Sharing out the kinetic energy in He₂H₂⁵⁺ as a piece of the face-centred cubic lattice

Nuclei 1–4, of charges 2, 1, 1, 2, are fixed at (0,0,1), (0,1,0), (1,0,0) and (1,1,1), in units of 1.5/√2. An electron in ℝ³, at distances r₁, …, r₄ from them, has H = −½Δ − 2/r₁ − 1/r₂ − 1/r₃ − 2/r₄ in atomic units. How well do fragments of fewer than 4 nuclei bound its ground energy E from below?

Bounds are rounded outwards (lower ones down, upper ones up). Gaps, and the percentages of them closed, come from the printed bounds.

The point group C₂v makes the sites within {1,4} and {2,3} equivalent. The distances are
site | to 1 | to 2 | to 3 | to 4
1 | 0 | 1.5 | 1.5 | 1.5
2 | 1.5 | 0 | 1.5 | 1.5

If H is an average of Hamiltonians with charges on fewer sites, E is at least the average of their ground energies, since H's ground state is a trial state for each of these fragments. If each fragment's weight is shared among its images under C₂v, it's enough to match the total charges 4 on {1,4} and 2 on {2,3}. Single atoms do best with charge 6 each and the weights 2/3 and 1/3, which gives E ≥ −18. For more sites, a search with linear programs picks weights, and charges in steps of 0.5. Pairs are certified in spheroidal coordinates, larger fragments by Birman–Schwinger.

With all pairs:
−½Δ − 3/r₁ − 3/r₂ (sites 1.5 apart) ≥ −6.806, weight 2/3
−½Δ − 3/r₁ − 3/r₄ (sites 1.5 apart) ≥ −6.806, weight 1/3
The charges add up: (2/3)(3) + (1/3)(6) = 4 on {1,4}; (2/3)(3) = 2 on {2,3}. So E ≥ −(2/3)(6.806) − (1/3)(6.806) ≥ −6.806.

With triples:
−½Δ − 2/r₁ − 2/r₂ − 2/r₄ (sites 1.5, 1.5, 1.5 apart) ≥ −5.300, weight 1
Its images average to H, so E ≥ −5.300.

All 4 nuclei together, with 14 Sturmian shells each, give −5.1346 ≤ E ≤ −5.1251 in 1.7 s. Gaps are measured from −5.1251.
fragments | site sets tried | lower | gap/(−E) | previous gap closed | time
atoms | 2 | −18 | 251% | – | –
all pairs | 3 | −6.806 | 33% | 87% | 60 ms
triples | 2 | −5.300 | 3.4% | 90% | 0.8 s

Searching again without one pair and its equivalents takes −6.806 to −9.342 for {1,4} and −6.806 for {1,2}. The pair bound lets each fragment choose its own state, with these uncertified moments:
state | ⟨−½Δ⟩ | ⟨1/r⟩ at 1,4 | ⟨1/r⟩ at 2,3
{1,2}, charges 3, 3 | 3.93 | 1.79 | 1.79
{1,4}, charges 3, 3 | 3.93 | 1.79 | –
all 4 | 1.8 | 1.33 | 0.798
On average they pay 3.93 of kinetic energy for 10.7 of attraction, where the real state pays 1.8 for 6.9.

The nuclei repel by at least 8.666, so the −6.806 from all pairs, unlike the atoms' bound, puts this geometry above −2, the energy of He⁺ and 3 distant bare nuclei.